Borromean windows of AAABB and its parts, in barrier-ringed wells

Particles move in the three-dimensional continuum at zero total momentum, with H = Σkᵢpᵢ² + gΣxᵢⱼ v(rᵢⱼ), p = −i∇ and v(r) = −exp(−r²) + 0.3 exp(−(r/1.5)²). Here k = ħ²/2m is 1/10 for A and 1 for B, and x is 0.091 for AA, 1 for AB and 0 for BB. Like particles are bosons. For AAA, AAB, ABB, AAAB, AABB and AAABB, numbered as written, bound the critical g above which H has negative spectrum. Which can be bound while none of their parts is?

Bounds are rounded outwards (lower ones down, upper ones up), which can only narrow a proved window. The table's ratios come from the printed bounds, and are also rounded outwards.

Counting nodes at zero energy shows that p² + gv first binds at g₀ ∈ [6.4118, 6.4119]. So a pair binds at g₀(kᵢ + kⱼ)/x, which is in [14.091, 14.093] for AA and [7.052, 7.054] for AB.
If the kinetic energy T is at least Σaᵢⱼpᵢⱼ², with each pᵢⱼ conjugate to rᵢⱼ, then H ≥ 0 for g ≤ g₀ min(a/x). The naive shares (kᵢ + kⱼ)/(number of bodies − 1) drop each pair's overall motion, and Hall and Post's (kᵢ + kⱼ)(mᵢ + mⱼ)/Σm do not. Better still, take a simplex with squared edges Dᵢⱼ, put (Dⱼₗ − Dᵢₗ)/2Dᵢⱼ of each spectator's pₗ into pᵢⱼ, match T whenever pᵢ = −pⱼ and the rest vanish, and tune D until a is nearly proportional to x. Shares and their equations are exact rationals, used unrounded, and decimals of a/x are rounded down. In the other direction, a trial state has negative energy above g = ⟨T⟩/⟨−Σxv⟩.

AAA. For AA, the naive a/x = 1.098 gives 7.040, and Hall and Post's 1.465 gives 9.393.

AAB. For AA and AB, the naive a/x = (1.098, 11/20) gives 3.526, and Hall and Post's (2.093, 0.5761) gives 3.693. Edges D₁₂ = 23 and D₁₃ = 38 give p₁₂ = (p₁ − p₂)/2 and p₁₃ = (p₁ − p₃)/2 + (15/76)p₂. Matching needs
a₁₂ + 0.1832 a₁₃ ≈ 0.2
(1/4) a₁₂ + 1.4863 a₁₃ ≈ 1.1
so T ≈ 0.06649 p₁₂² + 0.7289 (p₁₃² + p₂₃²). Now a/x ≥ (0.7306, 0.7288), and nothing binds up to 4.672.

ABB. For AB, the naive a/x = 11/20 gives 3.526, and Hall and Post's 1.008 gives 6.463. Edges D₁₂ = 32 and D₂₃ = 61 give p₁₂ = (p₁ − p₂)/2 + (29/64)p₃ and p₂₃ = (p₂ − p₃)/2. Matching needs
1.0022 a₁₂ + (1/4) a₂₃ ≈ 1.1
1.8169 a₁₂ + a₂₃ ≈ 2
so T ≈ 1.095 (p₁₂² + p₁₃²) + 0.01060 p₂₃². Now a/x ≥ 1.094, and nothing binds up to 7.014.

AAAB. For AA and AB, the naive a/x = (0.7326, 11/30) gives 2.350, and Hall and Post's (1.417, 0.3903) gives 2.502. Edges D₁₂ = 21 and D₁₄ = 32 give p₁₂ = (p₁ − p₂)/2 and p₁₄ = (p₁ − p₄)/2 + (11/64)(p₂ + p₃). Matching needs
(3/2) a₁₂ + 0.2153 a₁₄ ≈ 0.2
(1/2) a₁₂ + 1.9028 a₁₄ ≈ 1.1
so T ≈ 0.05232 (p₁₂² + p₁₃² + p₂₃²) + 0.5643 (p₁₄² + p₂₄² + p₃₄²). Now a/x ≥ (0.5749, 0.5643), and nothing binds up to 3.618.

AABB. For AA and AB, the naive a/x = (0.7326, 11/30) gives 2.350, and Hall and Post's (1.998, 11/20) gives 3.526. Edges D₁₂ = 37, D₁₃ = 81 and D₃₄ = 140 give p₁₂ = (p₁ − p₂)/2, p₁₃ = (p₁ − p₃)/2 + (22/81)p₂ + (59/162)p₄ and p₃₄ = (p₃ − p₄)/2. Matching needs
a₁₂ + 0.2087 a₁₃ ≈ 0.2
(1/4) a₁₂ + 1.6224 a₁₃ + (1/4) a₃₄ ≈ 1.1
2.9873 a₁₃ + a₃₄ ≈ 2
so T ≈ 0.06062 p₁₂² + 0.6680 (p₁₃² + p₁₄² + p₂₃² + p₂₄²) + 0.004535 p₃₄². Now a/x ≥ (0.6661, 0.6679), and nothing binds up to 4.270.

AAABB. For AA and AB, the naive a/x = (0.5494, 11/40) gives 1.763, and Hall and Post's (1.373, 0.3781) gives 2.424. Edges D₁₂ = 25, D₁₄ = 49 and D₄₅ = 80 give p₁₂ = (p₁ − p₂)/2, p₁₄ = (p₁ − p₄)/2 + (12/49)(p₂ + p₃) + (31/98)p₅ and p₄₅ = (p₄ − p₅)/2. Matching needs
(3/2) a₁₂ + 0.2603 a₁₄ ≈ 0.2
(1/2) a₁₂ + 2.1537 a₁₄ + (1/4) a₄₅ ≈ 1.1
3.9983 a₁₄ + a₄₅ ≈ 2
so T ≈ 0.04662 (p₁₂² + p₁₃² + p₂₃²) + 0.4997 (p₁₄² + p₁₅² + p₂₄² + p₂₅² + p₃₄² + p₃₅²) + 0.002081 p₄₅². Now a/x ≥ (0.5122, 0.4996), and nothing binds up to 3.203.

Sums of correlated Gaussians (their number and time in brackets) give upper bounds. A cluster also has negative spectrum once any part of it does, which gives the better upper bound 7.054 for ABB (from AB). The last column is the critical g relative to the g at which one of the cluster's pairs first binds, so it is at most 1.
cluster | critical g ≥ | ≤, small basis | ≤, large basis | ratio
AAA | 9.393 | 10.778 (8, 0.3 s) | 10.776 (32, 2.8 s) | [0.666, 0.765]
AAB | 4.672 | 5.347 (8, 0.1 s) | 5.344 (32, 1.1 s) | [0.662, 0.758]
ABB | 7.014 | 7.076 (8, 0.1 s) | 7.057 (32, 0.6 s) | [0.994, 1.000]
AAAB | 3.618 | 4.297 (6, 0.2 s) | 4.294 (28, 4.8 s) | [0.512, 0.609]
AABB | 4.270 | 4.924 (10, 0.4 s) | 4.921 (48, 7.2 s) | [0.605, 0.698]
AAABB | 3.203 | 3.812 (6, 0.7 s) | 3.808 (28, 14 s) | [0.454, 0.540]
AAA is bound with no bound part for 10.776 < g ≤ 14.091. AAB is bound with no bound part for 5.344 < g ≤ 7.052. For ABB no window below the pair's 7.052 is proved. AAAB is bound with no bound part for 4.294 < g ≤ 4.672. AABB has negative spectrum before any pair does, but AAB is only excluded up to 4.672, so which of them binds first is undecided. AAABB has negative spectrum before any pair does, but AAAB is only excluded up to 3.618, so which of them binds first is undecided.